Hydrogen in a hard sphere with an axial octupole

In atomic units and without spin, H = ½p² − 1/r + 4(2z³ − 3x²z − 3y²z) in the continuum ball r < 1, with ψ = 0 at its wall. Enclose E, the lowest level with L_z = 1. Levels are counted within that sector.

Bounds are rounded outwards (lower ones and floors down, upper ones up). Gaps come from the printed numbers.

Split off U = 4(2z³ − 3x²z − 3y²z), which is at least −8 in the ball. The rest separates, and local energies bound its first levels:
level | orbital | at least | with U = −8
1 | 2p | 8.22 | 0.22
2 | 3d | 14.96 | 6.96
3 | 4f | 22.89 | 14.89

Try f = r(1 − r)Y(1, 1), where Y(ℓ, m) are normalized spherical harmonics with Condon–Shortley signs.
  (2z³ − 3x²z − 3y²z)Y(1, 1) = r³[−(6√5/35)Y(2, 1) + (2√30/21)Y(4, 1)], and ⟨r³⟩ = 7/24.
With ⟨½p²⟩ = 21/2 and ⟨1/r⟩ = 7/4, E ≤ 10.5 − 1.75 ≤ 8.75, and the variance is 32.76. Temple's bound E ≥ ⟨H⟩ − variance/(ρ − ⟨H⟩) needs a floor ρ under level 2 but above ⟨H⟩, and 6.96 is too low.

To raise it, replace U by sU − 8(1 − s), so that every level rises with s. A floor ρ for one level then stays valid at larger s. There, each negative root of (H − ρ)v = μ(H − ρ)²v in a basis gives a floor ρ + 1/μ for one of the levels below (Lehmann). With 105 polynomials, and each s chosen beforehand from their Ritz values:
s | floor used | new floors, from level 1 | seconds, given the matrices
0.95 | 14.89 for level 3 | 7.78, 14.55 | 0.005
With ρ = 14.55 as the floor for level 2, the single function f gives E ≥ 8.750 − 32.76/5.8 ≥ 3.1. Two orthogonal functions, each normalized, do better:
function | row of H | row of H² | coefficient
r(1 − r)Y(1, 1) | 8.7500, 3.2920 | 109.321, 231.260 | 30
r(1 − r)(r − 5/8)Y(1, 1) | 3.2920, 30.4500 | 231.260, 1465.467 | −5
That mixture has ⟨H⟩ ≈ 7648.65/925 ≈ 8.2688, ⟨H²⟩ ≈ 65647.575/925 ≈ 70.970 and variance 2.60, so 7.85 ≤ E ≤ 8.27.

Lehmann's lower bound is Temple's for the best mixture. Here it and Ritz's upper bound use polynomials in r, x, y and z that vanish at the wall, and Δ ≈ 6.77 is the distance to level 2.
degree | functions | Lehmann from 14.55 | Ritz | gap/Δ | seconds, given the matrices
2 | 1 | 3.1 | 8.8 | 0.84 | 0.003
3 | 3 | 7.86 | 8.24 | 0.056 | 0.003
4 | 6 | 8.09 | 8.20 | 0.016 | 0.003
5 | 10 | 8.152 | 8.185 | 0.0049 | 0.003
6 | 15 | 8.18100 | 8.18152 | 7.7e-5 | 0.003
8 | 28 | 8.181407 | 8.181482 | 1.1e-5 | 0.003
10 | 45 | 8.18147801 | 8.18147825 | 3.5e-8 | 0.004
The first floor, 6.96, is below E itself.

The best function has ⟨2z³ − 3x²z − 3y²z⟩ ≈ −0.0208 (f has 0), and its largest weights are 0.9956 on Y(1, 1), 0.0037 on Y(2, 1), 6.5e-4 on Y(4, 1), 1.3e-6 on Y(5, 1) and 2.2e-7 on Y(7, 1) (uncertified).

Scaling the applied field:
factor | steps in s | level 2's floor before | after | lower | upper
0.1 | 1 | 14.16 | 14.96 | 8.2227 | 8.2228
0.3 | 1 | 12.56 | 14.96 | 8.2193 | 8.2194
0.7 | 1 | 9.36 | 14.96 | 8.2027 | 8.2028
1 | 1 | 6.96 | 14.55 | 8.1814 | 8.1815
1.3 | 2 | 4.56 | 14.94 | 8.1527 | 8.1528